Stretching zero-point energy of propionyl bromide

Consider the 9 bonds of propionyl bromide (SMILES CCC(=O)Br), with the dihedral O–C–C–C near 0°, leaving out all other motion: 1 is C–C (1.510 Å, a = 1.9 Å⁻¹); 2 is C–C (1.526 Å, a = 1.73 Å⁻¹); 3 is C–O (1.181 Å, a = 2.27 Å⁻¹); 4 is C–Br (2.006 Å, a = 1.53 Å⁻¹); 5 and 6 are C–H (1.103 Å, a = 1.94 Å⁻¹); 7 is C–H (1.100 Å, a = 1.93 Å⁻¹); 8 and 9 are C–H (1.100 Å, a = 1.93 Å⁻¹). With Δrᵢ a bond's extension and aᵢ its Morse parameter, let xᵢ = aᵢΔrᵢ ∈ ℝ, pᵢ = −i∂/∂xᵢ and yᵢ = 1 − exp(−xᵢ). Wilson's kinetic matrix and B3LYP/def2-SVP force constants, rounded and without couplings under 0.4%, give symmetric matrices g and f. In cm⁻¹, H = p·gp + y·fy, with

p·gp = 10.1p₁² + 8.41p₂² + 12.7p₃² + 3.79p₄² + 68.2(p₅² + p₆²) + 67.5(p₇² + p₈² + p₉²) − 3.6(p₁p₂ + p₂p₅ + p₂p₆) − 7.5p₁p₃ − 3(p₁p₄ + p₁p₅ + p₁p₆) − 3.2(p₂p₇ + p₈p₉) − 3.4(p₂p₈ + p₂p₉) − 4.9p₃p₄ − 2.7p₅p₆ − 3.3(p₇p₈ + p₇p₉),
y·fy = 30100y₁² + 38400y₂² + 74800y₃² + 20000y₄² + 35000(y₅² + y₆²) + 36000y₇² + 36100(y₈² + y₉²) + 3100y₁y₂ + 6300y₁y₃ + 4200y₁y₄ + 830(y₁y₅ + y₁y₆) + 1100(y₂y₅ + y₂y₆) + 790y₂y₇ + 950(y₂y₈ + y₂y₉) + 14000y₃y₄ + 480y₅y₆ + 300(y₇y₈ + y₇y₉) + 320y₈y₉.

Bound its lowest eigenvalue E. All claims are about this model, not about experiment.

Bounds, including any figure marked "at least", are rounded outwards (lower ones down, upper ones up); within lower bounds, ε and d·η/2 are rounded up, and the bonds' energies down. The percentages below come from the printed numbers.

Uncoupled, each bond would be a Morse oscillator with energy √(gᵢᵢfᵢᵢ) − gᵢᵢ/4, in all 548.846 + 566.179 + 971.484 + 274.370 + 2·1527.942 + 1541.971 + 2·1544.134 = 10047.002. Since |2gᵢⱼpᵢpⱼ| ≤ ε(gᵢᵢpᵢ² + gⱼⱼpⱼ²) for ε = |gᵢⱼ|/√(gᵢᵢgⱼⱼ), and likewise for f, paying for the cross terms leaves the shares (0.113, 0.44, 0.314, 0.403, 0.846, 0.846, 0.882, 0.879, 0.879) of the gᵢᵢ and (0.775, 0.885, 0.752, 0.733, 0.964, 0.964, 0.979, 0.977, 0.977) of the fᵢᵢ. So E ≥ 162.88 + 353.69 + 472.61 + 149.25 + 2·1380.81 + 1433.65 + 2·1431.76 = 8197.22, and with one quantum in bond 4 the next level is at least 8493.44.

Completing a square with any vector field F(x) gives p·gp ≥ div F − F·g⁻¹F. Take F = N(y − η) for a matrix N with diagonal d, so that div F = Σdᵢ(1 − yᵢ), and put η = f⁻¹d/2. What remains is a quadratic form, and

E ≥ tr N − d·η/2 whenever f − Nᵀg⁻¹N ⪰ 0.

For N = diag(269.3, 353.2, 671.3, 148.5, 1451.5, 1451.5, 1485.8, 1486.8, 1486.8) that matrix has the pivots 19700, 22100, 18900, 11000, 2990, 2250, 2630, 1980, 2.06, and E ≥ 8804.7 − 77.78. The choice N = √(gf) makes the matrix vanish. Its trace is half the sum of the harmonic frequencies 462.0, 962.4, 1167.7, 1945.0, 3057.4, 3069.5, 3109.7, 3151.0, 3151.8, which before their rounding is at least 10038.31. It has d = (519.72, 557.91, 956.69, 237.11, 1544.08, 1544.08, 1558.16, 1560.28, 1560.28) and η = (0.00692, 0.00561, 0.00581, 0.00317, 0.0217, 0.0217, 0.0214, 0.0214, 0.0214), whose unrounded values give d·η/2 ≤ 90.08.

From above, take the product of exp(−bᵢ(1 − mᵢ)xᵢ + bᵢyᵢ), with b = (54.59, 67.57, 76.74, 72.64, 22.65, 22.65, 23.09, 23.13, 23.13) and means ⟨y⟩ = m = (0.00737, 0.00573, 0.00582, 0.00407, 0.0217, 0.0217, 0.0214, 0.0214, 0.0214). Its energy is 4979.39 (kinetic) + 4979.75 (variances) + 90.65 (m·fm). Ritz's method multiplies it by polynomials in y. Each distance below is to the best opposite bound, 9948.23 or 9948.65, relative to the anharmonic correction 90.08.

method | bound | distance | time
N diagonal | ≥ 8726.92 | 1360% | 40 ms
N on bonds that meet (39 entries) | ≥ 9937.0 | 13% | 70 ms
N full (81 entries) | ≥ 9948.23 | 0.47% | 30 ms
degree 0 (1 function) | ≤ 10049.8 | 113% | 50 ms
degree 2 (55 functions) | ≤ 9958.0 | 11% | 60 ms
degree 4 (715 functions) | ≤ 9949.6 | 1.5% | 100 ms
degree 6 (5005 functions) | ≤ 9948.65 | 0.47% | 400 ms

Temple's inequality cannot start, since 8493.44 is 1460 below the trial energy. So 9948.23 ≤ E ≤ 9948.65 for propionyl bromide, and the uncoupled value is too high by at least 98.

Forcing some entries of N to zero, and maximizing its trace again, shows what the 5 kinds of pair with the largest |NᵢⱼNⱼᵢ| are worth; the loss is the fall in the lower bound. Couplings are relative to the geometric mean of the diagonal, and the correlation of the y's is the Ritz state's.

pairs | bonds | in g | in f | correlation | loss
(1,3) | C–C, C–O | −0.331 | 0.066 | −0.187 | 200
(3,4) | C–O, C–Br | −0.353 | 0.181 | −0.231 | 130
(1,4) | C–C, C–Br | −0.242 | 0.086 | −0.188 | 100
(1,2) | C–C, C–C | −0.195 | 0.046 | −0.128 | 74
(2,5) (2,6) | C–C, C–H | −0.075 | 0.015 | −0.040 | 78

For other masses, recalculate the full N, and the Ritz value at degree 6 with b and m adapted to the new g. A deuteron on bond 5 makes g₅₅ = 36.75 and 9543.07 ≤ E ≤ 9543.50. A deuteron on bond 7 makes g₇₇ = 36.37 and 9540.21 ≤ E ≤ 9540.63. A deuteron on bond 8 makes g₈₈ = 36.37 and 9539.52 ≤ E ≤ 9539.94. In this model deuterium therefore prefers bond 8 (C–H), by at least 0.27 cm⁻¹.

Gaps and ratios use the printed bounds unless stated. Intermediate decimals and uncertified values are each rounded from full precision. The final lower bound is that of the full N, kept to eight decimals.